Temple and Schur bounds for Ni₃Mn₂ as a 5-site fragment of the triangular lattice

Sites 1, 2 are Mn²⁺ (s = 5/2); sites 3, 4, 5 are Ni²⁺ (s = 1). H = Σ J Sᵢ·Sⱼ over 5 bonds (model values, cm⁻¹):
J = 9 on 1–4
J = 8 on 2–3
J = −8 on 3–4
J = 6 on 1–3
J = −4 on 4–5
Bound E(S), the lowest energy of total spin S, and find the ground state's spin.

Bounds are rounded outwards (lower ones down, upper ones up), and the squared elements w and the terms of Schur's sum are rounded up. Errors and differences come from the printed numbers.

With S(…) summing spins, H is H₀ = 9 S₁·S₄ + 6 S(1,2,4)·S₃ plus V = 2 S₂·S₃ − 14 S₃·S₄ − 4 S₄·S₅. If S(1,4), S(1,2,4) and S(1,2,3,4) have spins a, b and c, H₀ has Kambe's levels ε = 4.5 a(a+1) − 3 b(b+1) + 3 c(c+1) − 54.375. Piece by piece,
  2 S₂·S₃ ≥ −2×1×(5/2 + 1) = −7
  −14 S₃·S₄ ≥ −14×1×1 = −14
  −4 S₄·S₅ ≥ −4×1×1 = −4
So V ≥ −7 − 14 − 4 = −25.

By Weyl, a sector's nth level is at least its nth ε − 25; ρ is this bound for n = 2. Its first Kambe state has ⟨H⟩ = η ≥ E, where each bond of V adds J × projection factors × the dot product of the groups it joins. V's squared elements w to other states follow from 6j symbols, and only nonzero ones are listed. Temple gives E ≥ η − Σw/(ρ − η) if η < ρ. The Schur complement gives E ≥ L if L < ρ and Σ w/(ε − 25 − L) ≤ η − L.

S = 2, 25 multiplets: (a, b, c) = (3/2, 4, 3) at ε = −61.5, (3/2, 3, 2) at −55.5, (3/2, 2, 1) at −49.5, (5/2, 4, 3) at −39, …
  η = −61.5 + 2×(5/8)×(−5) − 14×(−3/20)×(−5) − 4×(−3/16)×(−4) = −81.25, and ρ = −80.5.
  To (3/2, 3, 2) at −55.5: w = 4²×9/70 < 2.0572
  To (5/2, 4, 3) at −39: w = (−14 − 4)²×7/24 = 94.5
  To (3/2, 3, 3) at −37.5: w = (15×2 − 6×14 + 2×4)²×9/2240 < 8.5018
  To (5/2, 3, 2) at −33: w = 4²×1/45 < 0.35556
  To (5/2, 3, 3) at −15: w = (−3×14 + 4)²×1/360 < 4.0112
  Temple: E ≥ −81.25 − 109.42576/0.75 ≥ −227.16, worse than Weyl's −86.5.
  Schur: L = −86.3 works, as 2.0572/5.8 + 94.5/22.3 + 8.5018/23.8 + 0.35556/28.3 + 4.0112/46.3 ≤ 0.3547 + 4.2377 + 0.3573 + 0.0126 + 0.0867 = 5.049 ≤ 5.05.

S = 3, 26 multiplets: (a, b, c) = (3/2, 4, 3) at ε = −61.5, (3/2, 3, 2) at −55.5, (5/2, 5, 4) at −45, (5/2, 4, 3) at −39, …
  η = −61.5 + 2×(5/8)×(−5) − 14×(−3/20)×(−5) − 4×(−3/16)×(−1) = −79, and ρ = −80.5.
  To (3/2, 3, 2) at −55.5: w = 4²×9/49 < 2.939
  To (5/2, 5, 4) at −45: w = 4²×77/90 < 13.69
  To (5/2, 4, 3) at −39: w = (−4×14 − 4)²×7/384 = 65.625
  To (3/2, 3, 3) at −37.5: w = (30×2 − 12×14 + 4)²×9/8960 < 10.87
  To (3/2, 4, 4) at −37.5: w = 4²×27/1280 = 0.3375
  To (5/2, 3, 2) at −33: w = 4²×2/63 < 0.508
  To (5/2, 3, 3) at −15: w = (−12×14 + 4)²×1/5760 < 4.67
  To (5/2, 4, 4) at −15: w = 4²×7/640 = 0.175
  To (3/2, 3, 4) at −13.5: w = 4²×9/62720 < 0.002296
  To (5/2, 3, 4) at 9: w = 4²×1/40320 < 0.0003969
  Temple fails, as η ≥ ρ.
  Schur: L = −84.52 works, as 2.939/4.02 + 13.69/14.52 + 65.625/20.52 + 10.87/22.02 + 0.3375/22.02 + 0.508/26.52 + 4.67/44.52 + 0.175/44.52 + 0.002296/46.02 + 0.0003969/68.52 ≤ 0.732 + 0.943 + 3.199 + 0.494 + 0.016 + 0.02 + 0.105 + 0.004 + 0.001 + 0.001 = 5.515 ≤ 5.52.

S = 4, 23 multiplets: (a, b, c) = (3/2, 4, 3) at ε = −61.5, (5/2, 5, 4) at −45, (5/2, 4, 3) at −39, (3/2, 3, 3) at −37.5, …
  η = −61.5 + 2×(5/8)×(−5) − 14×(−3/20)×(−5) − 4×(−3/16)×3 = −76, and ρ = −70.
  To (5/2, 5, 4) at −45: w = 4²×539/486 < 17.75
  To (5/2, 4, 3) at −39: w = (−4×14 + 3×4)²×7/384 < 35.3
  To (3/2, 3, 3) at −37.5: w = (10×2 − 4×14 − 4)²×81/8960 < 14.47
  To (3/2, 4, 4) at −37.5: w = 4²×7/256 = 0.4375
  To (5/2, 3, 3) at −15: w = (−4×14 − 4)²×1/640 = 5.625
  To (5/2, 4, 4) at −15: w = 4²×49/3456 < 0.2269
  To (3/2, 3, 4) at −13.5: w = 4²×1/5376 < 0.002977
  To (5/2, 3, 4) at 9: w = 4²×1/31104 < 0.0005145
  Temple: E ≥ −76 − 73.8128915/6 ≥ −88.31, worse than Weyl's −86.5.
  Schur: L = −80.73 works, as 17.75/10.73 + 35.3/16.73 + 14.47/18.23 + 0.4375/18.23 + 5.625/40.73 + 0.2269/40.73 + 0.002977/42.23 + 0.0005145/64.73 ≤ 1.655 + 2.11 + 0.794 + 0.024 + 0.139 + 0.006 + 0.001 + 0.001 = 4.73 ≤ 4.73.

S = 1, 19 multiplets: (a, b, c) = (3/2, 3, 2) at ε = −55.5, (3/2, 2, 1) at −49.5, (3/2, 1, 0) at −43.5, (3/2, 1, 1) at −37.5, …
  η = −55.5 + 2×(17/24)×(−4) − 14×(−7/60)×(−4) − 4×(−7/45)×(−3) = −2087/30, between −69.5667 and −69.5666, and ρ = −74.5.
  To (3/2, 2, 1) at −49.5: w = 4²×64/375 < 2.7307
  To (3/2, 2, 2) at −37.5: w = (5×2 − 2×14 + 4)²×64/1125 < 11.151
  To (5/2, 3, 2) at −33: w = (−14 − 4)²×14/25 = 181.44
  To (5/2, 2, 1) at −27: w = 4²×7/125 = 0.896
  To (5/2, 2, 2) at −15: w = (−2×14 + 4)²×7/375 = 10.752
  Temple fails, as η ≥ ρ.
  Schur: L = −79.51 works, as 2.7307/5.01 + 11.151/17.01 + 181.44/21.51 + 0.896/27.51 + 10.752/39.51 ≤ 0.5451 + 0.6556 + 8.4352 + 0.0326 + 0.2722 = 9.9407 ≤ 9.9433.

Diagonalization certifies −83.49553 ≤ E(2) ≤ −83.49552. Errors from that upper end, relative to η − E ≈ −81.25 + 83.49552 = 2.24552, with Schur and Ritz keeping the lowest Kambe states exactly:
  Weyl: ≥ −86.5 (134%)
  Temple: ≥ −227.16 (6398%)
  1 state: ≥ −86.3 (125%), ≤ −81.25 (100%)
  2 states: ≥ −86.02 (112%), ≤ −81.40 (93%)
  3 states: ≥ −86.02 (112%), ≤ −81.40 (93%)
  7 states: ≥ −83.585 (4.0%), ≤ −83.423 (3.2%)
  9 states: ≥ −83.538 (1.9%), ≤ −83.449 (2.1%)
  16 states: ≥ −83.49633 (0.036%), ≤ −83.4943 (0.054%)
Second-order perturbation theory, −81.25 − 2.0572/6 − 94.5/22.5 − 8.5018/24 − 0.35556/28.5 − 4.0112/46.5 ≈ −86.25, is too low by 123% of η − E.

For other spins Weyl gives E(0) ≥ −74.5 from (3/2, 2, 1), E(5) ≥ −70 from (5/2, 5, 4), E(6) ≥ −44.5 from (7/2, 6, 5), and no less for the rest. That leaves S = 2 and 3 open. With every sector diagonalized, E(2) ≤ −83.49552 and any other spin has E ≥ −81.321, so 2 is lowest, by at least 2.17452 cm⁻¹.